Cutting a C₁₄H₁₄ cation with one hexagon into fragments: lower bounds in the Hubbard model

The neutral parent is C₁₄H₁₄, with the SMILES [CH2]C(=C)C=C([CH2])C1=CC=CC(=C)C1=C. Its 14 carbons, numbered in that order, have one π orbital each, and the 14 bonds are 1–2–3, 4–5–6, 7–8–9–10–11–12, 13–14, 2–4, 5–7, 7–13 and 11–13. The Hamiltonian is H = −t Σ hᵢⱼ + U Σ nᵢ↑nᵢ↓, where hᵢⱼ = Σσ (c†ᵢσ cⱼσ + h.c.) hops along a bond. Here t = 1 and U = 2, so energies are in units of t.

We bound E₀, the lowest energy of this finite lattice model with 13 π electrons, using interacting pieces of at most six atoms.

Bounds are rounded outwards (lower ones down, upper ones up), unless marked “about”. Gaps and percentages come from the printed numbers.

From above, the best determinant found, with Sᶻ = 3/2, gives −10.996 and a matrix-product state of bond dimension 200 gives E₀ ≤ −11.712, with a hopping energy of −15.5. For a lower bound, put xᵢ = nᵢ − 1 and qᵢ = xᵢ²/2. Since Σxᵢ = −1, the on-site terms equal 2Σqᵢ − 1, and any multiple μ(Σxᵢ + 1) can be subtracted. If H is cut into pieces, E₀ is at least the sum of their lowest eigenvalues, each taken over all electron numbers N and spins S (Anderson's bound).

Start with the bonds. Each term is shared equally among those of the 14 pieces that contain it. Here μ = −1.8, which leaves a constant of 0.8. Like pieces share a row.

piece | how many | N, S | energy ≥
−h₁₂ + 2q₁ + (2/3)q₂ + 1.8x₁ + 0.6x₂ | 5 | 2, 0 | −1.622
−h₂₄ + (2/3)q₂ + q₄ + 0.6x₂ + 0.9x₄ | 4 | 2, 0 | −1.641
−h₅₇ + (2/3)(q₅ + q₇) + 0.6(x₅ + x₇) | 3 | 2, 0 | −1.695
−h₈₉ + q₈ + q₉ + 0.9(x₈ + x₉) | 2 | 2, 0 | −1.562

So E₀ ≥ 0.8 − 5×1.622 − 4×1.641 − 3×1.695 − 2×1.562 = −22.083. The pieces' ground states disagree: ⟨q₂⟩ is 0.203 in {2, 4} but 0.217 in {2, 3} (the symmetry-averaged trial state has 0.198). Moving a little of a term to the piece where it contributes the higher energy raises the sum.

The next table tunes the shares, then adds a free-electron piece that spans the whole graph (its minimum is −Σ|one-electron levels|), and then lets overlapping pieces trade terms Sᵢ·Sⱼ, xᵢxⱼ and longer hops that cancel in the sum. Each entry has its own tuned μ. A piece that lies inside a larger one is dropped. A linking piece is a bond that those rings miss, with its neighbours if that makes at most six.

pieces | how many | atoms in each | equal | tuned | free piece | trades | gap/hopping energy | seconds
bonds | 14 | 2 | −22.072 | −21.730 | −14.975 | −14.975 | 21% | 2.9
stars (an atom and its neighbours) | 9 | 3–4 | −13.809 | −12.859 | −12.813 | −12.708 | 6.4% | 4.4
connected triples | 19 | 3 | −15.697 | −15.123 | −13.823 | −13.724 | 13% | 6.8
hexagons with linking pieces | 6 | 4–6 | −13.738 | −12.473 | −12.473 | −12.344 | 4.1% | 20
connected sets of four | 27 | 4 | −15.864 | −12.719 | −12.705 | −12.518 | 5.2% | 29
bonds with all their neighbours | 9 | 4–6 | −13.890 | −12.525 | −12.521 | −12.206 | 3.2% | 35

For the bonds with all their neighbours, the three steps remove 63%, 0.2% and 14% of the equal shares' gap. Without the free piece, the tuned bonds do worse than simply dropping U, which gives about −16.51.

Here is a whole certificate on the hexagons with linking pieces, with the shares from the column “tuned” rounded. Here μ = −0.45, which leaves a constant of −0.55. One piece is left with no terms. A piece's slack is its mean in the trial state less its bound.

piece | copies | N, S | energy ≥ | slack
−(h₁₂ + h₂₃ + h₂₄) − 0.2h₄₅ + 2(q₁ + q₂ + q₃) + 1.35q₄ + 0.45(x₁ + x₂ + x₃) + 0.25x₄ + 0.05x₅ | 1 | 5, 1/2 | −2.577 | 0.121
−0.8h₄₅ − (h₅₆ + h₅₇) − 0.45h₇₈ − 0.3h₇,₁₃ + 0.65q₄ + 2(q₅ + q₆) + 1.5q₇ + 0.2q₈ + 0.2x₄ + 0.4x₅ + 0.45x₆ + 0.3x₇ + 0.05x₈ | 1 | 5, 1/2 | −2.973 | 0.235
−0.55h₇₈ − 0.1h₇,₁₃ − (h₈₉ + h₉,₁₀) − 0.35h₁₀,₁₁ + 0.5q₇ + 1.8q₈ + 2q₉ + 1.9q₁₀ + 0.15q₁₁ + 0.1q₁₃ + 0.15x₇ + 0.4(x₈ + x₁₀) + 0.45x₉ + 0.05(x₁₁ + x₁₃) | 1 | 5, 1/2 | −2.699 | 0.201
−0.6h₇,₁₃ − 0.5h₁₁,₁₃ − h₁₃,₁₄ + 1.9q₁₃ + 2q₁₄ + 0.4x₁₃ + 0.45x₁₄ | 1 | tie, 3 to 5 electrons | −1.823 | 0.115
−0.65h₁₀,₁₁ − h₁₁,₁₂ − 0.5h₁₁,₁₃ + 0.1q₁₀ + 1.85q₁₁ + 2q₁₂ + 0.05x₁₀ + 0.4x₁₁ + 0.45x₁₂ | 1 | 3, 1/2 | −1.880 | 0.117

So E₀ ≥ −0.55 − 2.577 − 2.973 − 2.699 − 1.823 − 1.880 = −12.502. The slacks add up to 0.789, which is this certificate's gap up to rounding, and 30% of that lies in the piece on {4, 5, 6, 7, 8, 13}. The best entry in the table of all the cuts gives −12.206 ≤ E₀ ≤ −11.712.